Weighted Anderson clusters for a spin-(1, ½) Heisenberg strip with two sites, one triangle and one square per cell

Each cell n ∈ ℤ has spins aₙ and bₙ of lengths 1 and ½ (ħ = 1), and

H = Σₙ [aₙ·bₙ + bₙ·aₙ₊₂ − aₙ·aₙ₊₁ + bₙ·bₙ₊₂].

Bound the ground-state energy per cell, e, by sharing each coupling among its copies in a finite cluster, equally and then optimally.

Gaps come from the printed, rounded bounds.

If the translates of K add up to H, then e is at least K's lowest level. All bounds are verified and rounded outwards. On the consecutive sites b₁, a₂, b₂, a₃, b₃ (written b₁…b₃), equal shares give

K = (1/2) (a₂·b₂ + a₃·b₃) + b₁·a₃ − a₂·a₃ + b₁·b₃.

The sectors of K begin at −2.4194 for total spin ½ (6 multiplets), −2.342 for 3/2 (7), −1.680 for 5/2 (4) and 0.25 for 7/2 (1). So e ≥ −2.420.

The lowest multiplet has ⟨a₂·b₂⟩ = −0.91 and ⟨a₃·b₃⟩ = −0.81. To first order, moving part of a positive coupling to a copy with a higher mean raises the level. Optimizing and rounding gives

K = a₃·b₃ + b₁·a₃ − a₂·a₃ + b₁·b₃.

The sectors of K begin at (1 − 4√7)/4 ≈ −2.396 for total spin ½, (1 − 4√7)/4 ≈ −2.396 for 3/2, −1.75 for 5/2 and 0.25 for 7/2. So e ≥ −2.396. These shares leave b₂ out altogether.

Matrix-product states of bond dimension χ give e ≤ −1.932 (χ = 2), −2.080 (χ = 4), −2.093 (χ = 8), −2.095 (χ = 16) and −2.096 (χ = 32 to 48). For 8 of the 12 clusters tried, picked by their results, the table has the lower bound with equal shares, that level's total spin, and the bound with optimized shares. A gap is the distance to −2.096 as a fraction of |e| ≈ 2.096.

cluster | spins | states | equal shares | total spin | gap | optimized | gap | time
b₁…b₃ | 5 | 72 | −2.420 | ½ | 15% | −2.396 | 14% | 0.03 s
a₁…b₃ | 6 | 216 | −2.404 | 5/2 | 15% | −2.216 | 5.7% | 0.04 s
a₁…a₄ | 7 | 648 | −2.442 | 7/2 | 17% | −2.190 | 4.5% | 0.1 s
b₁…a₅ | 8 | 1296 | −2.209 | 2 | 5.4% | −2.153 | 2.7% | 0.3 s
b₁…b₅ | 9 | 2592 | −2.196 | 3/2 | 4.8% | −2.144 | 2.3% | 0.7 s
a₁…b₅ | 10 | 7776 | −2.179 | 5/2 | 4.0% | −2.135 | 1.9% | 2 s
b₁…a₆ | 10 | 7776 | −2.176 | 5/2 | 3.8% | −2.132 | 1.7% | 2 s
b₁…b₆ | 11 | 15552 | −2.175 | 2 | 3.8% | −2.126 | 1.4% | 4 s

So −2.126 ≤ e ≤ −2.096. The lower bound comes from the row b₁…b₆, by a separate certificate that is not printed. Optimized, b₁…a₅ already beats the −2.175 of eleven spins with equal shares. On b₁…b₅ optimizing gains 0.052. With the rest kept equal, reweighting aₙ·bₙ, bₙ·aₙ₊₂ and bₙ·bₙ₊₂ alone recovers 98% of the unrounded gain; aₙ·aₙ₊₁ alone, 7% (separate gains need not add up).

On b₁…b₆, the rounded shares below, listed from left to right, prove e ≥ −2.129. This cluster's −2.126 in the table above uses the shares before rounding. At the optimum, some state of the lowest level gives all copies of a term one mean. The means are uncertified.

term | copies' means at equal shares | new shares | common mean at the optimum | trial state
aₙ·bₙ | −0.77, −0.59, −0.58, −0.82, −0.89 | 0.14, 0.29, 0.34, 0.15, 0.08 | −0.691 | −0.689
bₙ·aₙ₊₂ | −0.84, −0.65, −0.74, −0.79 | 0.13, 0.32, 0.32, 0.23 | −0.708 | −0.689
aₙ·aₙ₊₁ | 0.93, 0.91, 0.89, 0.85 | −0.11, −0.33, −0.33, −0.23 | 0.918 | 0.907
bₙ·bₙ₊₂ | 0.20, 0.14, 0.24, 0.24 | 0.25, 0.25, 0.3, 0.2 | 0.192 | 0.189

Periodic rings have the uncertified energies per cell −2.0940 for 5 cells (above [−2.126, −2.096]) and −2.0965 for 6 (inside).

With coupling J on aₙ·bₙ, bₙ·aₙ₊₂ and bₙ·bₙ₊₂, the cluster b₁…b₃ has these rounded best shares. The upper bounds use χ ≤ 16.

J | equal-share bound | shares of aₙ·bₙ | e ≥ | e ≤
0.25 | −1.327 | 0, 0.25 | −1.325 | −1.243
0.5 | −1.677 | 0, 0.5 | −1.668 | −1.515
1.5 | −3.201 | 0, 1.5 | −3.164 | −2.699
2 | −4.005 | 0, 2 | −3.959 | −3.316